Order of two Bloch levels at k = (1/2, 1/2, 0) in a body-centred tetragonal lattice with space group I4̄2m

A particle in the infinite continuum has H = −∇² + V, with

V = 0.1 C₁ − 0.1 C₂ + 0.2 C₃
C₁ = cos 2z
C₂ = cos x cos z + cos y cos z
C₃ = sin x sin y sin 2z

The coordinates are the phases bᵢ·r of the conventional cell's reciprocal basis, so ∇² = ∂x² + ∂y² + 0.25∂z², with energies in units of ħ²b₁²/2m. Reciprocal vectors G = (h, j, l) have integer entries with h + j + l even, and |G|² = h² + j² + 0.25l².

At Bloch vector k = (1/2, 1/2, 0), sector A is even under (x, y, z) → (y, x, z), and odd under (−y, −x, z). Sector B is even under (−y, −x, z) and (−x, −y, z). Bound their lowest levels, E_A and E_B, and Δ = E_B − E_A.

Bounds are rounded outwards (lower ones down, upper ones up). Percentages, and bounds on Δ for this V, come from the printed numbers.

Term by term V ≥ −(0.1×1 + 0.1×2 + 0.2×1) = −0.5, and subdividing the cell proves V ≥ v = −0.24.

Sector A has symmetrized waves of kinetic energy 0.5, 1.5, 1.5, …, of which eleven are needed.

function | kinetic energy t | mean square
f₁ = sin(x/2 + y/2) | 0.5 | 1/2
f₂ = sin(x/2 + y/2) sin 2z | 1.5 | 1/4
f₃ = sin(x/2 + y/2) cos 2z | 1.5 | 1/4
f₄ = sin(3x/2 + y/2) cos z + sin(x/2 + 3y/2) cos z | 2.75 | 1/2
f₅ = sin(3x/2 − y/2) sin 2z − sin(x/2 − 3y/2) sin 2z | 3.5 | 1/2
f₆ = sin(x/2 + y/2) sin 4z | 4.5 | 1/4
f₇ = sin(x/2 + y/2) cos 4z | 4.5 | 1/4
f₈ = sin(3x/2 + y/2) cos 3z + sin(x/2 + 3y/2) cos 3z | 4.75 | 1/2
f₉ = sin(3x/2 + 3y/2) sin 2z | 5.5 | 1/4
f₁₀ = sin(3x/2 − y/2) sin 4z − sin(x/2 − 3y/2) sin 4z | 6.5 | 1/2
f₁₁ = sin(3x/2 + 3y/2) sin 4z | 8.5 | 1/4

C₁f₁ = f₃
C₂f₁ = (1/2) f₄
C₃f₁ = (1/4) f₂ + (1/4) f₅ − (1/4) f₉
Vf₁ = 0.05 f₂ + 0.1 f₃ − 0.05 f₄ + 0.05 f₅ − 0.05 f₉
C₁f₃ = (1/2) f₁ + (1/2) f₇
C₂f₃ = (1/4) f₄ + (1/4) f₈
C₃f₃ = (1/8) f₆ + (1/8) f₁₀ − (1/8) f₁₁
Vf₃ = 0.05 f₁ − 0.025 f₄ + 0.025 f₆ + 0.05 f₇ − 0.025 f₈ + 0.025 f₁₀ − 0.025 f₁₁

So f₁ has energy θ = 0.5, and squared couplings (after normalization) w₂ = 0.05²/2 = 0.00125, w₃ = 0.1²/2 = 0.005, w₄ = 0.05² = 0.0025, w₅ = 0.05² = 0.0025 and w₉ = 0.05²/2 = 0.00125. Orthogonal to f₁ and f₃, H ≥ t + v ≥ 1.5 − 0.24 = 1.26. So E = 0.4911 is a lower bound if the Schur complement of H − E on f₁ and f₃ is nonnegative. Each other function lowers that by at most the product of its couplings over t + v − E, which leaves 1/2 × [[a, b], [b, c]], with
a = 0.0089 − 0.00125/0.7689 − 0.0025/2.0189 − 0.0025/2.7689 − 0.00125/4.7689 ≥ 0.00487
c = 0.50445 − 0.000625/2.0189 − 0.0015625/3.7689 − 0.000625/4.0189 − 0.000625/5.7689 − 0.0003125/7.7689 ≥ 0.50342
|b| = |0.05 − 0.00125/2.0189| ≤ 0.04939
As a > 0 and ac ≥ b², E_A ≥ 0.4911. From above, f₁ + u f₃ has energy (0.5 + 0.1 u + 0.75 u²)/(1 + 0.5 u²), and u = −0.1 gives E_A ≤ 0.4951.

Sector B starts at t = 0.5, 0.75, 0.75, …, of which 16 are needed.

function | t | mean square
g₁ = cos(x/2 + y/2) | 0.5 | 1/2
g₂ = cos(x/2 − y/2) cos z | 0.75 | 1/4
g₃ = cos(x/2 − y/2) sin z | 0.75 | 1/4
g₄ = cos(x/2 + y/2) cos 2z | 1.5 | 1/4
g₅ = cos(x/2 + y/2) sin 2z | 1.5 | 1/4
g₆ = cos(3x/2 − y/2) + cos(x/2 − 3y/2) | 2.5 | 1
g₇ = cos(3x/2 + y/2) cos z + cos(x/2 + 3y/2) cos z | 2.75 | 1/2
g₈ = cos(3x/2 + y/2) sin z + cos(x/2 + 3y/2) sin z | 2.75 | 1/2
g₉ = cos(x/2 − y/2) cos 3z | 2.75 | 1/4
g₁₀ = cos(x/2 − y/2) sin 3z | 2.75 | 1/4
g₁₁ = cos(3x/2 − y/2) cos 2z + cos(x/2 − 3y/2) cos 2z | 3.5 | 1/2
g₁₂ = cos(3x/2 − y/2) sin 2z + cos(x/2 − 3y/2) sin 2z | 3.5 | 1/2
g₁₃ = cos(3x/2 + y/2) sin 3z + cos(x/2 + 3y/2) sin 3z | 4.75 | 1/2
g₁₄ = cos(3x/2 − 3y/2) sin z | 4.75 | 1/4
g₁₅ = cos(3x/2 + 3y/2) sin 2z | 5.5 | 1/4
g₁₆ = cos(3x/2 − 3y/2) sin 3z | 6.75 | 1/4

C₁g₁ = g₄
C₂g₁ = g₂ + (1/2) g₇
C₃g₁ = −(1/4) g₅ + (1/4) g₁₂ − (1/4) g₁₅
Vg₁ = −0.1 g₂ + 0.1 g₄ − 0.05 g₅ − 0.05 g₇ + 0.05 g₁₂ − 0.05 g₁₅
C₁g₂ = (1/2) g₂ + (1/2) g₉
C₂g₂ = (1/2) g₁ + (1/2) g₄ + (1/4) g₆ + (1/4) g₁₁
C₃g₂ = (1/8) g₃ − (1/8) g₈ + (1/8) g₁₀ − (1/8) g₁₃ + (1/8) g₁₄ + (1/8) g₁₆
Vg₂ = −0.05 g₁ + 0.05 g₂ + 0.025 g₃ − 0.05 g₄ − 0.025 g₆ − 0.025 g₈ + 0.05 g₉ + 0.025 g₁₀ − 0.025 g₁₁ − 0.025 g₁₃ + 0.025 g₁₄ + 0.025 g₁₆

Here θ = 0.5, and w₂ = 0.1²/2 = 0.005, w₄ = 0.1²/2 = 0.005, w₅ = 0.05²/2 = 0.00125, w₇ = 0.05² = 0.0025, w₁₂ = 0.05² = 0.0025 and w₁₅ = 0.05²/2 = 0.00125. Keeping g₁ and g₂, with E = 0.475 below 0.75 − 0.24:
a = 0.025 − 0.00625/0.785 − 0.0025/2.035 − 0.0025/2.785 − 0.00125/4.785 ≥ 0.01465
c = 0.1625 − 0.0003125/0.035 − 0.00125/0.785 − 0.00125/1.785 − 0.0021875/2.035 − 0.000625/2.785 − 0.0009375/4.035 − 0.0003125/6.035 ≥ 0.14969
|b| = |−0.05 + 0.0025/0.785| ≤ 0.04682
As a > 0 and ac ≥ b², E_B ≥ 0.475. From above, g₁ + u g₂ has energy (0.5 − 0.1 u + 0.4 u²)/(1 + 0.5 u²), and u = 0.32 gives E_B ≤ 0.4842.

So far −0.0201 ≤ Δ ≤ −0.0069, which already puts B lower. Now let P project on a sector's n functions of least kinetic energy, listed above or not. Ritz's upper bound ignores the rest. Schur's lower bound keeps the couplings to them, but lowers V to −0.24 among them. Aronszajn's lowers W = V + 0.24 ≥ 0 to WP(PWP)⁻¹PW, and also bounds the second level, which Temple's inequality needs.

sector | n | Ritz (upper) | Schur | Aronszajn | Temple | (upper − best lower)/splitting | time
A | 1 | 0.500 | 0.489 | 0.489 | 0.483 | 77% | 4 ms
A | 3 | 0.4938 | 0.4915 | 0.4915 | 0.4877 | 16% | 4 ms
A | 8 | 0.49199 | 0.49171 | 0.49171 | 0.49069 | 2.0% | 4 ms
A | 18 | 0.4917255 | 0.4917242 | 0.4917242 | 0.4917161 | 0.0091% | 4 ms
A | 41 | 0.49172434 | 0.49172431 | 0.49172431 | 0.49172406 | 0.00021% | 7 ms
B | 1 | 0.500 | 0.428 | 0.439 | −1.251 | 427% | 4 ms
B | 3 | 0.4841 | 0.4757 | 0.4761 | 0.4302 | 56% | 4 ms
B | 10 | 0.4786 | 0.4773 | 0.4773 | 0.4603 | 9.1% | 4 ms
B | 24 | 0.4774320 | 0.4774254 | 0.4774255 | 0.4772391 | 0.045% | 5 ms
B | 53 | 0.47742576 | 0.47742573 | 0.47742573 | 0.47742441 | 0.00021% | 8 ms

Hence −0.01429861 ≤ Δ ≤ −0.01429855, and B is lower. Among all the levels at this k (uncertified), E_A is band 2 and E_B is band 1.

First-order perturbation theory gives Δ = 0, missing the splitting. Second order gives 0.5 − 0.00625/1 − 0.0025/2.25 − 0.0025/3 − 0.00125/5 ≈ 0.491556 for A, which is provably too low, by about 1.2% of |Δ|. For B it gives 0.5 − 0.005/0.25 − 0.00625/1 − 0.0025/2.25 − 0.0025/3 − 0.00125/5 ≈ 0.471556, which is provably too low, by about 41% of |Δ|.

With λV in place of V, the two unrounded second-order sums predict Δ ≈ −0.02 λ².

λ | predicted | certified Δ
−1 | −0.0200 | [−0.0244, −0.0243]
0.25 | −0.00125 | [−0.00116, −0.00115]
0.5 | −0.00500 | [−0.00425, −0.00424]
1 | −0.0200 | [−0.0143, −0.0142]
2 | −0.0800 | [−0.0410, −0.0409]
4 | −0.320 | [−0.0936, −0.0935]